Two charged anyons with statistics parameter 1/3 in a trap, between two solvable couplings

Two anyons in a plane gain the phase exp(iπα), α = 1/3, on exchange, and their wavefunction vanishes at contact. They have H = ½(p₁² + p₂² + r₁² + r₂²) + V in oscillator units, with V = 12/r at distance r. E is the lowest level with relative angular momentum α and an unexcited centre of mass.

Bounds are rounded outwards (lower ones down, upper ones up), and λ's fraction of the way between the solvable couplings is rounded down. Relative errors come from the printed numbers.

Write the state as f(r) times the free r^(1/3) exp(−r²/4). On f, H = 7/3 + K + V, and means ⟨…⟩ have the weight r^(5/3) exp(−r²/2). Here Krᵏ = k rᵏ − k(k + 2/3) rᵏ⁻². With V = λ/r and ε = E − 7/3, f = Σcₖrᵏ needs k(k + 2/3)cₖ = λcₖ₋₁ + (k − 2 − ε)cₖ₋₂, with c₀ = 1.

To end at degree 5 the series needs ε = 5, and then c₁ = (3/5)λ, c₂ = −15/16 + (9/80)λ², c₃ = −(267/880)λ + (9/880)λ³, c₄ = 135/896 − (423/12320)λ² + (27/49280)λ⁴, c₅ = (111987/4188800)λ − (81/41888)λ³ + (81/4188800)λ⁵ and c₆ = −27/7168 + (255807/167552000)λ² − (27/435200)λ⁴ + (81/167552000)λ⁶. The largest zero of c₆, λ ≈ 9.819199, gives the nodeless ground state f ≈ 1 + 5.892r + 9.909r² + 6.703r³ + 1.934r⁴ + 0.1969r⁵.

To end at degree 6 the series needs ε = 6, and then c₁ = (3/5)λ, c₂ = −9/8 + (9/80)λ², c₃ = −(3/8)λ + (9/880)λ³, c₄ = 27/112 − (99/2240)λ² + (27/49280)λ⁴, c₅ = (27/560)λ − (1107/418880)λ³ + (81/4188800)λ⁵, c₆ = −27/2240 + (153/44800)λ² − (783/8377600)λ⁴ + (81/167552000)λ⁶ and c₇ = −(81/72128)λ + (152253/1348793600)λ³ − (81/38536960)λ⁵ + (243/26975872000)λ⁷. The largest zero of c₇, λ ≈ 12.64105, gives likewise f ≈ 1 + 7.585r + 16.85r² + 15.92r³ + 7.169r⁴ + 1.513r⁵ + 0.1197r⁶.

ε(λ) is concave, being a minimum of linear functions, and λ = 12 lies at least 0.77282 of the way from 9.819199 to 12.64105, so ε ≥ 5 + 0.77282 ≥ 5.7728. The two exact states, used as trial states, give the tangents 5 + 2.180801 × 0.370063 ≤ 5.8071 and 6 − 0.64105 × 0.340343 ≤ 5.7819, whose slopes are their means of 1/r. The chord can be rescaled. Give the first problem 0.23 of the relative kinetic energy and 0.218 of the trap, and the second the rest. They use 9.819199(0.23³ × 0.218)^¼ + 12.64105(0.77³ × 0.782)^¼ ≈ 11.9997 of λ, so ε ≥ (19/3)√(0.23 × 0.218) + (22/3)√(0.77 × 0.782) − 4/3 ≥ 5.7753.

At λ = 12 itself, take ε = 5.77, the best from a scan, and stop at degree 6, working with exact coefficients and rounding only for display:
f ≈ 1 + 7.2r + 15.118r² + 13.370r³ + 5.5419r⁴ + 1.0400r⁵ + 0.066773r⁶
(K + V − 5.77)f ≈ 0.0004751r⁵ + 0.01536r⁶.
Both are positive, so Barta gives ε ≥ 5.77.
With 5.958 and degree 5:
f ≈ 1 + 7.2r + 15.083r² + 13.209r³ + 5.2933r⁴ + 0.86286r⁵
(K + V − 5.958)f ≈ −0.009955r⁴ − 0.8266r⁵.
Their signs differ everywhere, so the mean energy is lower and ε ≤ 5.958.

⟨Krᵏ⟩ = 0 and ⟨r⟩ = μ = √2 Γ(11/6)/Γ(4/3) ≈ 1.489719 give ⟨r²⟩ = 8/3, ⟨r³⟩ = (11/3)μ, ⟨r⁴⟩ = 112/9, ⟨r⁵⟩ = (187/9)μ, ⟨r⁶⟩ = 2240/27, ⟨r⁷⟩ = (4301/27)μ and ⟨r⁸⟩ = 58240/81, and so on. So Barta's unrounded f has ⟨f²⟩ ≈ 187038, mean 5.77 + 0.00995838 and variance 2.543×10⁻⁵. The series ends at degree 7 with one change of sign at λ ≈ 10.44, where the second level is therefore at least 7, and it rises with λ, so Temple subtracts 2.543×10⁻⁵/(7 − 5.77995838).

Against the estimate ε ≈ 5.77994400 from 14 powers:
method | ε | relative error
chord | ≥ 5.7728 | 0.12%
rescaled chord | ≥ 5.7753 | 0.080%
series of degree 6 | ≥ 5.77 | 0.17%
Temple | ≥ 5.7799375 | 0.00011%
better tangent | ≤ 5.7819 | 0.034%
series of degree 5 | ≤ 5.958 | 3.1%
mean of Barta's f | ≤ 5.779959 | 0.00026%
Hence 8.1132708 ≤ E ≤ 8.113293.